Two-dimensional He in a trap: a lower bound from the local energy, built term by term

Electrons 1 and 2 move in the xy plane around a fixed nucleus of charge 2. Their distances from it are a and b, and from each other u, and ∇ acts on the coordinates of both. A harmonic trap of frequency 50 pulls both towards the nucleus. E is the ground-state energy. In atomic units
  H = −∇²/2 + V, with V = −2/a − 2/b + 1/u + 1250a² + 1250b².
A large variational calculation gives E ≈ 53.6818 (computed). The task is to prove a lower bound without a basis set.

The configurations are |a − b| ≤ u ≤ a + b. The cosines of the triangle's angles at 1, 2 and the nucleus are c₁ = (a² + u² − b²)/(2au), c₂ = (b² + u² − a²)/(2bu) and c = (a² + b² − u²)/(2ab). The lowest state is unique and has no nodes, so it is a function of a, b and u that is symmetric in a and b. With Δ = ∇²,
  |∇a|² = 1, |∇b|² = 1, |∇u|² = 2, ∇a·∇b = 0, ∇a·∇u = c₁, ∇b·∇u = c₂, Δa = 1/a, Δb = 1/b, Δu = 2/u.

The local energy of φ = exp(−S) is
  W = Hφ/φ = V + ΔS/2 − |∇S|²/2.
For any state ψ of this form, integration by parts gives ⟨ψ|H − W|ψ⟩ = ∫|∇ψ − ψ∇φ/φ|²/2 ≥ 0, so E ≥ inf W (Barta's inequality). Here S must be finite inside the region. It may have cusps, but no kink across a surface, which would add a delta function to W. W is concave in the coefficients of S, so optimizing them is a convex problem with one constraint for each configuration, and only a few constraints are active. Adding a multiple of f to S changes W at the rate Δf/2 − ∇S·∇f. It can raise the best bound by at most its coefficient times the sum of these rates, weighted by the active constraints' Lagrange multipliers. Limits are for ε → 0⁺. Where W diverges, the constraint is that its leading coefficient is not negative, and the rates are those of that coefficient. The rates use the printed coefficients. Multipliers and optimized values are only computed. The multipliers add up to 1, apart from those where W diverges, and negligible ones are left out. “Proved” means that W ≥ the bound, with its denominators cleared, was verified rigorously for all configurations by Bernstein subdivision. Proved bounds are rounded down, and the gaps and their percentages come from the bounds and E as printed.

Start with S = α(a + b) + βu + γ(a² + b²), for which
  W = (α − 4)/(2a) + (α − 4)/(2b) + (β + 1)/u + 4γ − β² + 1250a² + 1250b² − (α + 2γa)²/2 − (α + 2γb)²/2 − βc₁(α + 2γa) − βc₂(α + 2γb).
With γ = 18, β = −0.5 and α = 4, E ≥ 46.8 is proved, which leaves a gap of 6.9 to the computed E.
At the optimum, the active constraints are:
  (1) a = 0.123, b = 0.123, u = 0.128 (63° apart as seen from the nucleus): multiplier 1
  (2) a = 0.1 + ε, b = ε, u = 0.1 (electron 2 at the nucleus, in line on the same side of the nucleus): εW → α/2 − 2, multiplier 16
Constraint (1) lies on a = b, where
  W = −β²(4b² − u²)/(4b²) + (α − 4)/b + (β + 1)/u + 4γ + 2500b² − (α + 0.5βu/b + 2γb)².

Each new term comes from a scan of simple ones, with constants sized from the variational wave function. Every candidate in turn is added, with all the coefficients roughly optimized, and one is picked by how much of the gap it closes, with a penalty for a long Δf. The other candidates shown are sampled afterwards, favouring those that gain, but leaving out any that beat it or nearly tie. Pairs of the candidates shown are tried too, though some may be skipped. A pair is kept only if it looks clearly better than those tried that include the term picked and have no tiny coefficient. The search also tries dropping a term that it added earlier, or changing any constant in it. These tries are reported only when they are adopted.

Round 1. About 120 candidates are tried for a term δf, including these:
  f = u/(0.2 + a + b), Δf = 2/(u(0.2 + a + b)) − 2(c₁ + c₂)/(0.2 + a + b)² − u/(a(0.2 + a + b)²) − u/(b(0.2 + a + b)²) + 4u/(0.2 + a + b)³.
  f = ln(0.03 + a² + b²), Δf = 8/(0.03 + a² + b²) − 4a²/(0.03 + a² + b²)² − 4b²/(0.03 + a² + b²)².
  f = ab/(0.5 + a + b), Δf = a/(b(0.5 + a + b)) + b/(a(0.5 + a + b)) − 3a/(0.5 + a + b)² − 3b/(0.5 + a + b)² + 4ab/(0.5 + a + b)³.
  f = ln(0.2 + a² + u²) + ln(0.2 + b² + u²), Δf = 12/(0.2 + a² + u²) − 4a²/(0.2 + a² + u²)² − 8u²/(0.2 + a² + u²)² − 8auc₁/(0.2 + a² + u²)² + 12/(0.2 + b² + u²) − 4b²/(0.2 + b² + u²)² − 8u²/(0.2 + b² + u²)² − 8buc₂/(0.2 + b² + u²)².
  f = ln(0.05 + a²) + ln(0.05 + b²), Δf = 4/(0.05 + a²) − 4a²/(0.05 + a²)² + 4/(0.05 + b²) − 4b²/(0.05 + b²)².
One more from the sample is left out, because its weighted sum of rates is unreliable.
With all the coefficients optimized again:
  f | rates at (1), (2) | weighted sum | best δ | bound
  u/(0.2 + a + b) | 3.0, −0.56 | −6.0 | no gain (meaning under about 1% of what is left to gain)
  ln(0.03 + a² + b²) | −17, 0 | −17 | −0.17 | 49.6
  ab/(0.5 + a + b) | −1.5, 0.083 | −0.17 | no gain
  ln(0.2 + a² + u²) + ln(0.2 + b² + u²) | 12, 0 | 12 | 0.11 | 48.2
  ln(0.05 + a²) + ln(0.05 + b²) | −15, 0 | −15 | −0.33 | 50.5
Keep ln(0.05 + a²) + ln(0.05 + b²), so that S = α(a + b) + βu + γ(a² + b²) + δ(ln(0.05 + a²) + ln(0.05 + b²)).
With δ = −0.3, γ = 22.6, β = −0.4 and α = 4, E ≥ 50.3 is proved, which leaves a gap of 3.4.
At the optimum, the active constraints are:
  (1) a = 0.204, b = 0.058, u = 0.146 (in line on the same side of the nucleus): multiplier 0.56
  (2) a = 0.084, b = 0.084, u = 0.131 (102° apart as seen from the nucleus): multiplier 0.44
  (3) a = 0.1 + ε, b = ε, u = 0.1 (electron 2 at the nucleus, in line on the same side of the nucleus): εW → α/2 − 2, multiplier 8.6
Constraint (1) lies on a = b + ℓ, u = ℓ for some ℓ, where
  W = (α − 4)/(2b) + (β + 1)/ℓ + 1250(b + ℓ)² + 4γ + 1250b² + 2δ/(0.05 + b²) − 2δb²/(0.05 + b²)² + 2δ/(0.05 + b² + 2bℓ + ℓ²) − 2δ(b + ℓ)²/(0.05 + b² + 2bℓ + ℓ²)² + (α − 4)/(2(b + ℓ)) − (α + β + 2γ(b + ℓ) + 2δ(b + ℓ)/(0.05 + b² + 2bℓ + ℓ²))²/2 − (α − β + 2γb + 2δb/(0.05 + b²))²/2.

Round 2. About 120 candidates are tried for a term ηf, including these:
  f = a²/(0.03 + a) + b²/(0.03 + b), Δf = 4/(0.03 + a) − 5a/(0.03 + a)² + 2a²/(0.03 + a)³ + 4/(0.03 + b) − 5b/(0.03 + b)² + 2b²/(0.03 + b)³.
  f = ln(0.05 + u), Δf = 2/(u(0.05 + u)) − 2/(0.05 + u)².
  f = b²/(a + u) + a²/(b + u), Δf = 4/(a + u) − b²/(a(a + u)²) − 2b²/(u(a + u)²) − 4bc₂/(a + u)² + 2b²(3 + 2c₁)/(a + u)³ + 4/(b + u) − a²/(b(b + u)²) − 2a²/(u(b + u)²) − 4ac₁/(b + u)² + 2a²(3 + 2c₂)/(b + u)³.
  f = ln(0.2 + u), Δf = 2/(u(0.2 + u)) − 2/(0.2 + u)².
With all the coefficients optimized again:
  f | rates at (1), (2), (3) | weighted sum | best η | bound
  a²/(0.03 + a) + b²/(0.03 + b) | −5.5, 0.0065, 0 | −3.1 | −0.093 | 50.6
  ln(0.05 + u) | −17, −43, 0 | −28 | −0.037 | 51.5
  b²/(a + u) + a²/(b + u) | −17, 10, −0.5 | −9.4 | −0.067 | 50.8
  ln(0.2 + u) | −3.3, −16, 0 | −8.9 | −0.23 | 52.1
Keep ln(0.2 + u), so that S = α(a + b) + βu + γ(a² + b²) + δ(ln(0.05 + a²) + ln(0.05 + b²)) + η ln(0.2 + u).
With η = −0.24, δ = −0.3, γ = 22.5, β = 0.233 and α = 4, E ≥ 52.06 is proved, which leaves a gap of 1.6.
At the optimum, the active constraints are:
  (1) a = 0.13, b = 0.053, u = 0.077 (in line on the same side of the nucleus): multiplier 0.55
  (2) a = 0.11, b = 0.11, u = 0.22 (in line on opposite sides of the nucleus): multiplier 0.34
  (3) a = 0.315, b = 0.095, u = 0.41 (in line on opposite sides of the nucleus): multiplier 0.11
  (4) a = 0.1 + ε, b = ε, u = 0.1 (electron 2 at the nucleus, in line on the same side of the nucleus): εW → α/2 − 2, multiplier 9.3
Constraint (2) lies on a = 0.5u, b = 0.5u, where
  W = (2α + β − 7)/u + 4γ + 625u² + 4δ/(0.05 + 0.25u²) − δu²/(0.05 + 0.25u²)² + η/(u(0.2 + u)) − η/(0.2 + u)² − (α + β + γu + δu/(0.05 + 0.25u²) + η/(0.2 + u))².

Round 3. About 110 candidates are tried for a term ζf, including these:
  f = ab/(a + b), Δf = a/(b(a + b)) + b/(a(a + b)) − 3a/(a + b)² − 3b/(a + b)² + 4ab/(a + b)³.
  f = b(a − u)/(1 + a + u) + a(b − u)/(1 + b + u).
  f = a²/(0.03 + a) + b²/(0.03 + b).
  f = ln(0.1 + a² + b²), Δf = 8/(0.1 + a² + b²) − 4a²/(0.1 + a² + b²)² − 4b²/(0.1 + a² + b²)².
  f = b(a − u)/(0.1 + a + u) + a(b − u)/(0.1 + b + u).
  f = ln(0.01 + a² + b²), Δf = 8/(0.01 + a² + b²) − 4a²/(0.01 + a² + b²)² − 4b²/(0.01 + a² + b²)².
One more from the sample is left out, because its weighted sum of rates is unreliable.
With all the coefficients optimized again:
  f | rates at (1), (2), (3), (4) | weighted sum | best ζ | bound
  ab/(a + b) | −2.0, −3.8, −3.5, 0.5 | 1.9 | 0.041 | 52.14
  b(a − u)/(1 + a + u) + a(b − u)/(1 + b + u) | −1.3, 0.25, 5.5, 0.050 | 0.44 | no gain
  a²/(0.03 + a) + b²/(0.03 + b) | 0.36, −5.1, −16, 0 | −3.3 | −0.10 | 52.29
  ln(0.1 + a² + b²) | 7.5, 2.3, −43, 0 | 0.18 | no gain
  b(a − u)/(0.1 + a + u) + a(b − u)/(0.1 + b + u) | −2.6, −0.17, 9.0, 0.38 | 3.0 | no gain
  ln(0.01 + a² + b²) | −3.4, −22, −82, 0 | −18 | −0.026 | 52.47
Keep ln(0.01 + a² + b²), so that S = α(a + b) + βu + γ(a² + b²) + δ(ln(0.05 + a²) + ln(0.05 + b²)) + η ln(0.2 + u) + ζ ln(0.01 + a² + b²).
With ζ = −0.026, η = −0.19, δ = −0.244, γ = 22.35, β = 0.085 and α = 4, E ≥ 52.44 is proved, which leaves a gap of 1.2.
At the optimum, the active constraints are:
  (1) a = 0.11, b = 0.11, u = 0.22 (in line on opposite sides of the nucleus): multiplier 0.41
  (2) a = 0.089, b = 0.03, u = 0.059 (in line on the same side of the nucleus): multiplier 0.32
  (3) a = 0.23, b = 0.08, u = 0.15 (in line on the same side of the nucleus): multiplier 0.22
  (4) a = 0.25, b = 0.25, u = 0.5 (in line on opposite sides of the nucleus): multiplier 0.05
  (5) a = 0.1 + ε, b = ε, u = 0.1 (electron 2 at the nucleus, in line on the same side of the nucleus): εW → α/2 − 2, multiplier 5.6

Round 4. About 110 candidates are tried for a term κf, including these:
  f = b²/(a + u) + a²/(b + u).
  f = ln(0.01 + u²), Δf = 8/(0.01 + u²) − 8u²/(0.01 + u²)².
  f = (a − u)/(0.1 + a + u) + (b − u)/(0.1 + b + u).
  f = b²/(0.1 + a + u)² + a²/(0.1 + b + u)².
  f = ab/(a + b + u), Δf = (a⁴ − 2a³b + a³u − 2ab³ + b⁴ + b³u)/(abu(a + b + u)²).
  f = a²/(0.03 + a) + b²/(0.03 + b).
With all the coefficients optimized again:
  f | rates at (1), (2), (3), (4), (5) | weighted sum | best κ | bound
  b²/(a + u) + a²/(b + u) | 4.4, −14, −17, −5.1, −0.5 | −9.5 | −0.026 | 52.68
  ln(0.01 + u²) | −100, 210, −11, −110, 0 | 18 | 0.0056 | 52.55
  (a − u)/(0.1 + a + u) + (b − u)/(0.1 + b + u) | 16, −31, −13, 5.3, 3.8 | 15 | no gain
  b²/(0.1 + a + u)² + a²/(0.1 + b + u)² | 11, −37, −39, 2.0, −1.3 | −23 | −0.011 | 52.61
  ab/(a + b + u) | −1.6, 3.2, −1.4, −3.3, 0.25 | 1.3 | 0.15 | 52.63
  a²/(0.03 + a) + b²/(0.03 + b) | −5.0, 12, −10, −23, 0 | −1.6 | −0.030 | 52.50
Keep b²/(a + u) + a²/(b + u), so that S = α(a + b) + βu + γ(a² + b²) + δ(ln(0.05 + a²) + ln(0.05 + b²)) + η ln(0.2 + u) + ζ ln(0.01 + a² + b²) + κ(b²/(a + u) + a²/(b + u)).
With κ = −0.026, ζ = −0.026, η = −0.19, δ = −0.23, γ = 22.31, β = 0.06 and α = 3.982, E ≥ 52.64 is proved, which leaves a gap of 1.0.
At the optimum, the active constraints are:
  (1) a = 0.088, b = 0.088, u = 0.123 (89° apart as seen from the nucleus): multiplier 0.35
  (2) a = 0.1065, b = 0.1065, u = 0.213 (in line on opposite sides of the nucleus): multiplier 0.22
  (3) a = 0.087, b = 0.032, u = 0.055 (in line on the same side of the nucleus): multiplier 0.18
  (4) a = 0.226, b = 0.087, u = 0.139 (in line on the same side of the nucleus): multiplier 0.17
  (5) a = 0.24, b = 0.24, u = 0.48 (in line on opposite sides of the nucleus): multiplier 0.08
  (6) a = 1.165ε, b = 0.165ε, u = 1.33ε (both at the nucleus, in line on opposite sides of the nucleus): the coefficient of 1/ε in W, multiplier 1.2

Round 5. About 100 candidates are tried for a term νf, including these:
  f = ln(0.03 + a) + ln(0.03 + b), Δf = 1/(a(0.03 + a)) − 1/(0.03 + a)² + 1/(b(0.03 + b)) − 1/(0.03 + b)².
  f = ln(0.03 + u²), Δf = 8/(0.03 + u²) − 8u²/(0.03 + u²)².
  f = ln(1/200 + a²) + ln(1/200 + b²), Δf = 4/(1/200 + a²) − 4a²/(1/200 + a²)² + 4/(1/200 + b²) − 4b²/(1/200 + b²)².
  f = ln(0.1 + u²), Δf = 80/(1 + 10u²)².
With all the coefficients optimized again:
  f | rates at (1), (2), (3), (4), (5), (6) | weighted sum | best ν | bound
  ln(0.03 + a) + ln(0.03 + b) | −88, −93, −11, −99, −97, 120 | 66 | 0.0078 | 52.96
  ln(0.03 + u²) | 11, −62, 110, 23, −97, 0 | 6.2 | no gain
  ln(1/200 + a²) + ln(1/200 + b²) | −60, −120, 190, −140, −200, 0 | −53 | −0.0059 | 52.88
  ln(0.1 + u²) | 11, −24, 37, 17, −74, 0 | 2.2 | no gain
Keep ln(0.03 + a) + ln(0.03 + b), so that S = α(a + b) + βu + γ(a² + b²) + δ(ln(0.05 + a²) + ln(0.05 + b²)) + η ln(0.2 + u) + ζ ln(0.01 + a² + b²) + κ(b²/(a + u) + a²/(b + u)) + ν(ln(0.03 + a) + ln(0.03 + b)).
With ν = 0.008, κ = −0.058, ζ = −0.009, η = −0.186, δ = −0.22, γ = 22.57, β = 0.056 and α = 3.734, E ≥ 52.93 is proved, which leaves a gap of 0.75.
At the optimum, the active constraints are:
  (1) a = 0.117, b = 0.117, u = 0.234 (in line on opposite sides of the nucleus): multiplier 0.282
  (2) a = 0.088, b = 0.023, u = 0.072 (40° apart as seen from the nucleus): multiplier 0.25
  (3) a = 0.221, b = 0.074, u = 0.162 (31° apart as seen from the nucleus): multiplier 0.2
  (4) a = 0.127, b = 0.056, u = 0.097 (46° apart as seen from the nucleus): multiplier 0.19
  (5) a = 0.245, b = 0.245, u = 0.49 (in line on opposite sides of the nucleus): multiplier 0.06
  (6) a = 0.1, b = 0.1, u = 0.14 (89° apart as seen from the nucleus): multiplier 0.01
  (7) a = 0.0043, b = 0.0043, u = 0.007 (109° apart as seen from the nucleus): multiplier 0.008

Round 6. About 50 candidates are tried for a term τf, including these:
  f = (a − b)²/(0.1 + a + b), Δf = 2(a − b)/(a(0.1 + a + b)) − 2(a − b)/(b(0.1 + a + b)) + 4/(0.1 + a + b) − (a − b)²/(a(0.1 + a + b)²) − (a − b)²/(b(0.1 + a + b)²) + 4(a − b)²/(0.1 + a + b)³.
  f = (a − b)²/(0.05 + u), Δf = 2(a − b)/(a(0.05 + u)) − 2(a − b)/(b(0.05 + u)) + 4/(0.05 + u) − 2(a − b)²/(u(0.05 + u)²) + 4(a − b)(c₂ − c₁)/(0.05 + u)² + 4(a − b)²/(0.05 + u)³.
  f = au/(a + u) + bu/(b + u).
  f = (b − u)²/(0.03 + a) + (a − u)²/(0.03 + b).
With all the coefficients optimized again:
  f | best τ | bound
  (a − b)²/(0.1 + a + b) | 0.026 | 53.02
  (a − b)²/(0.05 + u) | −0.069 | 53.02
  au/(a + u) + bu/(b + u) | −0.13 | 53.33
  (b − u)²/(0.03 + a) + (a − u)²/(0.03 + b) | 0.015 | 53.00
Keep au/(a + u) + bu/(b + u), so that S = α(a + b) + βu + γ(a² + b²) + δ(ln(0.05 + a²) + ln(0.05 + b²)) + η ln(0.2 + u) + ζ ln(0.01 + a² + b²) + κ(b²/(a + u) + a²/(b + u)) + ν(ln(0.03 + a) + ln(0.03 + b)) + τ(au/(a + u) + bu/(b + u)).
With τ = −0.13, ν = 0.012, κ = −0.06, ζ = −0.013, η = −0.186, δ = −0.207, γ = 22.564, β = 0.07 and α = 3.7365, E ≥ 53.31 is proved, which leaves a gap of 0.37.

In all, S = 3.7365(a + b) + 0.07u + 22.564(a² + b²) − 0.207(ln(0.05 + a²) + ln(0.05 + b²)) − 0.186 ln(0.2 + u) − 0.013 ln(0.01 + a² + b²) − 0.06(b²/(a + u) + a²/(b + u)) + 0.012(ln(0.03 + a) + ln(0.03 + b)) − 0.13(au/(a + u) + bu/(b + u))
gives E ≥ 53.31. The gap is 5.4% of the first one. Optimized, all the terms give 53.33, and leaving out one that was added earlier would give:
  without ln(0.05 + a²) + ln(0.05 + b²): 51.82
  without ln(0.2 + u): 51.70
  without ln(0.01 + a² + b²): 53.18
  without b²/(a + u) + a²/(b + u): 52.74
  without ln(0.03 + a) + ln(0.03 + b): 52.80